Moment bounds for a linear trimer of e_g ions with five electrons

The cluster has six orbitals and five electrons, with model parameters in eV:
- ions A and C: orbitals z² and x²−y² at ε = 0; U = 1.5, J = 0.3
- ion B: orbitals z² and x²−y² at ε = −1; U = 1.5, J = 0.3
Each atom has Σ εᵢnᵢ + U Σ nᵢ↑nᵢ↓, plus Kanamori's (U − 5J/2)nᵢnⱼ − 2J Sᵢ·Sⱼ + J(c†ᵢ↑c†ᵢ↓cⱼ↓cⱼ↑ + h.c.) for each pair of its orbitals. The hopping −t Σσ (c†ᵢσ cⱼσ + h.c.) has t = 0.6 for A(z²)–B(z²) and B(z²)–C(z²); t = 0.3 for A(x²−y²)–B(x²−y²) and B(x²−y²)–C(x²−y²).

E(S) is this finite model's lowest energy with total spin S, measured from −0.8 eV, the rounded minimum without hopping. Do high-degree operators on single atoms or bilinears between atoms give the better lower bound?

Bounds are rounded outwards (lower ones down, upper ones up). Gaps and percentages come from the printed numbers, and those marked ≤ are rounded up.

Writing n(s) for n electrons with spin s, the interacting atoms have these lowest energies at and near their fillings:
- A and C: 0(0) at 0; 1(1/2) at 0; 2(0) at 1.2; 2(1) at 0.6; 3(1/2) at 3
- B: 1(1/2) at −1; 2(0) at −0.8; 2(1) at −1.4; 3(1/2) at 0

Without hopping, a lowest state has 1(1/2) on A, 2(1) on B and 2(1) on C, at −1.4 + 0.6. With it, numerical eigenvectors give E(1/2) ≤ −1.4374, E(3/2) ≤ −1.0821 and E(5/2) ≤ −0.4848. For certified lower bounds we minimize ⟨H⟩ over symmetric moments that make ⟨X†Y⟩ positive semidefinite for X and Y in one list for the whole cluster, in a state annihilated by Σnᵢ − 5, by the total Sᶻ − S and S⁺, and by operators that lead to an impossible sector. The list always has 1, c, c† and the bilinears within each atom.

One route adds the bilinears between atoms, which gives the D, Q and G conditions. The other makes each interacting atom's density matrix positive, and adds the spin-½ parts of its cubic operators c†cc and quintic ones c†c†ccc, with adjoints, in which just one orbital, a hopping one, appears an odd number of times. For example, with A's orbitals numbered in order, the commutator of c₁↑ with that atom's energy is 1.5n₁↓c₁↑ + 0.6n₂↑c₁↑ + 0.9n₂↓c₁↑ − 0.3S⁻₂c₁↓ + 0.3c†₁↓c₂↓c₂↑. Spin dressing adds Sᶻc↑ + S⁻c↓, with an ion's spin and another atom's hopping electron.

constraints | moments for each S | seconds | E(1/2) ≥ | E(3/2) ≥ | E(5/2) ≥ | gap/|E(1/2)|
atomic density matrices | 114, 114, 114 | 0.2 | −2.546 | −1.877 | −0.4849 | 77%
those + cubic | 266, 266, 266 | 0.4 | −1.563 | −1.251 | −0.4849 | 8.7%
those + cubic + quintic | 610, 610, 610 | 1.7 | −1.544 | −1.218 | −0.4849 | 7.4%
DQG | 274, 274, 274 | 0.7 | −1.5302 | −1.1150 | −0.4849 | 6.5%
DQG + atomic density matrices | 284, 284, 284 | 0.7 | −1.5302 | −1.1150 | −0.4849 | 6.5%
both routes | 732, 732, 732 | 3.4 | −1.4979 | −1.1060 | −0.4849 | 4.2%
both + spin dressing | 930, 930, 930 | 6.3 | −1.4850 | −1.1028 | −0.4849 | 3.3%

For the doublet, which hopping takes down to −1.44 eV, the two routes do about equally well. The trial states put the quartet 355.3 meV above the doublet, and the table proves at least 334.6 meV. These are some uncertified optimal moments for S = 1/2, each rounded on its own, where a hop is Σσ (c†c + h.c.).

mean of | first row | with cubic | DQG | last row | trial state, symmetrized
electrons in A(z²) | 0.753 | 0.697 | 0.605 | 0.592 | 0.455
electrons in A(x²−y²) | 0.747 | 0.733 | 0.823 | 0.818 | 0.944
electrons in B(z²) | 1.000 | 1.091 | 1.067 | 1.091 | 1.093
electrons in B(x²−y²) | 1.000 | 1.050 | 1.078 | 1.088 | 1.110
spin squared on A | 1.375 | 1.176 | 1.156 | 1.099 | 1.078
spin squared on B | 2.000 | 1.125 | 1.239 | 1.225 | 1.205
hop A(z²)–B(z²) | 1.414 | 1.294 | 1.228 | 1.254 | 1.284
hop A(x²−y²)–B(x²−y²) | 1.414 | 1.096 | 1.005 | 1.026 | 0.984
spin product of A and B | −1.000 | −0.504 | −0.698 | −0.693 | −0.723

Scaling every hopping changes the comparison as follows, leaving out S = 5/2 (within 1 meV throughout).

S | factor | E(S) ≤ | with cubic | gap | DQG | gap
1/2 | 0.25 | −0.1308 | −0.1580 | 21% | −0.276 | 111%
1/2 | 0.5 | −0.4703 | −0.5364 | 14% | −0.600 | 28%
1/2 | 2 | −3.7276 | −3.885 | 4.2% | −3.7854 | 1.6%
1/2 | 4 | −8.6367 | −8.794 | 1.8% | −8.6683 | 0.37%
3/2 | 0.25 | −0.0999 | −0.1337 | 34% | −0.216 | 116%
3/2 | 0.5 | −0.3574 | −0.4445 | 24% | −0.4218 | 18%
3/2 | 2 | −2.9916 | −3.0748 | 2.8% | −2.9949 | 0.11%
3/2 | 4 | −7.07859 | −7.1057 | 0.38% | −7.07891 | ≤0.01%